Sturmian bounds for H₈⁷⁺ as a piece of the diamond lattice

Nuclei 1–8, each of charge 1, are fixed at (0,1,3), (1,0,2), (1,2,0), (2,1,1), (3,2,2), (4,1,3), (4,3,1) and (5,0,2), in units of 1.5/√3. An electron in ℝ³, at distances r₁, …, r₈ from them, has H = −½Δ − 1/r₁ − … − 1/r₈ in atomic units. We enclose its ground energy E.

Bounds are rounded outwards (lower ones down, upper ones up), and the ratios Mv/v up for E's lower bound and down for its upper one. Gaps and percentages of −E come from the printed bounds.

The point group C₂ makes the sites within {1,8}, {2,6}, {3,7} and {4,5} equivalent. The table gives the distances Rᵢⱼ, the potential of the other charges Zⱼ, and ⟨H⟩ (rounded up) in each nucleus's own 1s orbital. Distances, overlaps and matrices are shown rounded, but used unrounded.
site | to 1 | to 2 | to 3 | to 4 | to 5 | to 6 | to 7 | to 8 | Σ Zⱼ/Rᵢⱼ | 1s energy
1 | 0 | 1.5 | 2.87 | 2.45 | 2.87 | 3.46 | 4.24 | 4.5 | 2.52 | −2.91
2 | 1.5 | 0 | 2.45 | 1.5 | 2.45 | 2.87 | 3.77 | 3.46 | 3.05 | −3.35
3 | 2.87 | 2.45 | 0 | 1.5 | 2.45 | 3.77 | 2.87 | 4.24 | 2.68 | −3.06
4 | 2.45 | 1.5 | 1.5 | 0 | 1.5 | 2.45 | 2.45 | 2.87 | 3.57 | −3.78
Site 4 gives E ≤ −3.78, and merging all 8 units of charge gives E ≥ −32.

In the inner product of −½Δ + k²/2, k/rᵢ = Σₙ Pᵢₙ/n, where Pᵢₙ projects on the n² Sturmians of shell n about site i (hydrogen orbitals, all with exponent k). So H ≥ −k²/2 exactly when K = Σ ZᵢPᵢₙ/n is at most k (Birman–Schwinger). Past shell N, replacing 1/n by 1/(N+1) raises K and gives a lower bound on E, while replacing it by 0 gives an upper bound. As Σₙ Pᵢₙ = 1, either leaves a finite matrix.

For N = 1, K ≤ 4 + ½Σ ZᵢPᵢ₁, and that sum's nonzero eigenvalues are those of Mᵢⱼ = S(Rᵢⱼ)Zⱼ, with the overlap S(R) = (1+kR)e^(−kR). For a positive v, the top one lies between the least and greatest (Mv)ᵢ/vᵢ (Collatz–Wielandt). At k = 4.6, S(1.5) = 0.0080 and the rest are under 0.0005. With v = 1 the greatest ratio is 1.025. So K ≤ 4 + 1.025/2 ≤ 4.6, and E ≥ −10.58.
For the upper bound, K ≥ Σ ZᵢPᵢ₁. At k = 1.73, S(1.5) = 0.268, S(2.45) = 0.076, S(2.87) = 0.041, S(3.46) = 0.017, S(3.77) = 0.011, S(4.24) = 0.0054 and S(4.5) = 0.0037. Here are M, with its columns summed over equivalent sites, and a v:
M | 1,8 | 2,6 | 3,7 | 4,5 | v | Mv/v
1 | 1.004 | 0.286 | 0.047 | 0.117 | 3 | 1.815
2 | 0.286 | 1.041 | 0.087 | 0.344 | 5 | 1.763
3 | 0.047 | 0.087 | 1.041 | 0.344 | 4 | 1.786
4 | 0.117 | 0.344 | 0.344 | 1.268 | 7 | 1.760
So K reaches 1.760 ≥ 1.73, and E ≤ −1.49645.

More shells, with k tuned, give these bounds in interval arithmetic. Only functions invariant under C₂ are needed, as the ground state is positive.
N | functions | tail 8/(N+1) | lower | upper | gap/(−E) | time
1 | 4 | 4 | −10.2 | −1.5 | 208% | 20 ms
2 | 20 | 8/3 | −5.82 | −2.35 | 83% | 20 ms
3 | 56 | 2 | −4.61 | −3.10 | 36% | 20 ms
4 | 120 | 8/5 | −4.31 | −3.67 | 15% | 30 ms
6 | 364 | 8/7 | −4.203 | −4.125 | 1.9% | 90 ms
8 | 816 | 8/9 | −4.190 | −4.166 | 0.57% | 0.5 s
10 | 1540 | 8/11 | −4.186 | −4.174 | 0.29% | 2.2 s
From N = 6 to 10 the gap falls like N^−3.7. The upper bound passes site 4's −3.78 by N = 6. An uncertified Ritz calculation in 380 Gaussians gives −4.182.

A cut only misprices the weight beyond it. Here, uncertified, are the N = 10 trial state's weights ⟨Pᵢₙ⟩ in percent, the Gaussians' ⟨1/rᵢ⟩ = −∂E/∂Zᵢ, and the same derivative of the N = 2 lower bound.
site | n=1 | 2 | 3 | 4 | 5 | 6 | 7 | n>7 | ⟨1/rᵢ⟩ | at N=2
1 | 0.7 | 3.9 | 13.3 | 26.6 | 29.9 | 17.2 | 4.7 | 3.7 | 0.408 | 1.07
2 | 5.9 | 15.6 | 27.8 | 28.3 | 15.0 | 4.6 | 1.1 | 1.7 | 0.588 | 1.27
3 | 2.6 | 10.6 | 26.0 | 32.0 | 18.6 | 6.0 | 1.9 | 2.3 | 0.515 | 1.16
4 | 28.9 | 35.0 | 23.2 | 9.9 | 1.9 | 0.4 | 0.2 | 0.5 | 0.990 | 1.70
So ⟨−½Δ⟩ ≈ −4.182 + 2×0.408 + 2×0.588 + 2×0.515 + 2×0.990 ≈ 0.82. Cutting only some sites from 8 shells to 2 drops the lower bound from −4.190 to −4.635 for {1,8} (11% of −E), −4.489 for {3,7} (7.2%), −4.431 for {2,6} (5.8%) and −4.253 for {4,5} (1.5%).

Multiplying every length by t, at N = 8, with the nuclear repulsion U ≥ 11.82/t:
t | E | gap/(−E) | E + U at least
0.25 | [−11.6556, −11.6471] | 0.073% | 35.6
0.5 | [−7.179, −7.166] | 0.18% | 16.4
0.75 | [−5.263, −5.245] | 0.34% | 10.4
1 | [−4.190, −4.166] | 0.58% | 7.63
1.25 | [−3.503, −3.470] | 0.95% | 5.95
1.5 | [−3.025, −2.980] | 1.5% | 4.85
2 | [−2.412, −2.326] | 3.7% | 3.49
E rises with t (Lieb–Simon), so each row's lower bound holds out to the next, starting from −32 at t = 0. That keeps E + U above hydrogen's −0.5 for all t ≤ 2.